Proving the ground-state spin of a linear trimer of e_g ions with two electrons as the crystal field varies

The cluster has six orbitals and two electrons, with model parameters in eV:
- ions A, B and C: orbitals z² and x²−y² at ε = 0, with z² raised by 0.3; U = 5, J = 0.8
Each atom has Σ εᵢnᵢ + U Σ nᵢ↑nᵢ↓, plus Kanamori's (U − 5J/2)nᵢnⱼ − 2J Sᵢ·Sⱼ + J(c†ᵢ↑c†ᵢ↓cⱼ↓cⱼ↑ + h.c.) for each pair of its orbitals. The hopping −t Σσ (c†ᵢσ cⱼσ + h.c.) has t = 1.4 for A(z²)–B(z²) and B(z²)–C(z²); t = 0.35 for A(x²−y²)–B(x²−y²) and B(x²−y²)–C(x²−y²).

Let H(λ) be this Hamiltonian with λ eV added to the levels of A(z²), B(z²) and C(z²). E(S) is the finite model's lowest energy with two electrons and total spin S. Which spin is lowest at each point of 0 ≤ λ ≤ 2?

Lower bounds are rounded down, intervals where the spin is proved are rounded inwards, and those that contain a crossing outwards. Percentages come from the printed intervals.

Values on a grid prove nothing in between, but each E is a minimum of functions linear in λ, and so is concave. It therefore lies above the chord through any two lower bounds, between their points, and below the straight line ⟨H(λ)⟩ of any one trial state, whose slope is that state's occupation of the raised orbitals. The lower bounds below come from verified Cholesky factorizations (the numbers of multiplets are 21 for S = 0 and 15 for S = 1; 0.08 s in all), and the lines from the lowest state at each point, rounded upwards.

λ | E(0) ≥ | line above E(0) | E(1) ≥ | line above E(1)
0 | −2.2748 | −2.2747 + 1.9965λ | −1.5943 | −1.5942 + 1.0001λ
0.685 | −0.9097 | −2.2647 + 1.9782λ | −0.9093 | −1.5942 + 1.0001λ
0.8 | −0.6857 | −2.1771 + 1.8644λ | −0.7943 | −1.5942 + 1.0001λ
1 | −0.5698 | −0.5929 + 0.0233λ | −0.5943 | −1.5942 + 1.0001λ
1.04 | −0.5690 | −0.5841 + 0.0146λ | −0.5543 | −1.5942 + 1.0001λ
1.2 | −0.5677 | −0.5729 + 0.0044λ | −0.4950 | −0.4949 + 0.0001λ
2 | −0.5666 | −0.5675 + 0.0006λ | −0.4950 | −0.4949 + 0.0001λ

The lines above E(0) from λ = 1.2 and 2 meet at λ ≈ 1.421, at a height of −0.5666. The rival chord, under E(1), is at −0.4950 there and clears both ends too, so S = 0 on that whole interval. Between λ = 1.04 and 1, the chord under E(1) minus the line −0.5841 + 0.0146λ above E(0) goes from 0.014616 to −0.0248, which gives S = 0 from 1.04 down to 1.02517. Between λ = 1 and 1.04, the chord under E(0) minus the line −1.5942 + 1.0001λ above E(1) goes from 0.0243 to −0.014904, which gives S = 1 from 1 up to 1.02479. The points were chosen one at a time, each near the middle of a long stretch that was still open. Using every interval's chords and the lines from its two ends, they decide this much:

point added | proved | share of the range left open
0 and 2 | S = 0 on (0, 0.47) and (1.88, 2) | 71%
1 | S = 0 on (0, 0.68) and (1.28, 2); S = 1 on (0.97, 1.02) | 28%
0.8 | S = 0 on (0, 0.68) and (1.28, 2); S = 1 on (0.7, 1.02) | 14%
1.2 | S = 0 on (0, 0.682) and (1.053, 2); S = 1 on (0.691, 1.024) | 1.9%
1.04 | S = 0 on (0, 0.6827) and (1.0252, 2); S = 1 on (0.6901, 1.0247) | 0.40%
0.685 | S = 0 on (0, 0.68534) and (1.02517, 2); S = 1 on (0.6856, 1.02479) | 0.032%

The singlet and the triplet cross somewhere in 0.68534 ≤ λ ≤ 0.68560. At λ = 0.685 their lines' slopes are 1.9782 and 1.0001, so raising λ favours the triplet. The triplet and the singlet cross somewhere in 1.02479 ≤ λ ≤ 1.02517. At λ = 1.04 their lines' slopes are 1.0001 and 0.0146, so raising λ favours the singlet.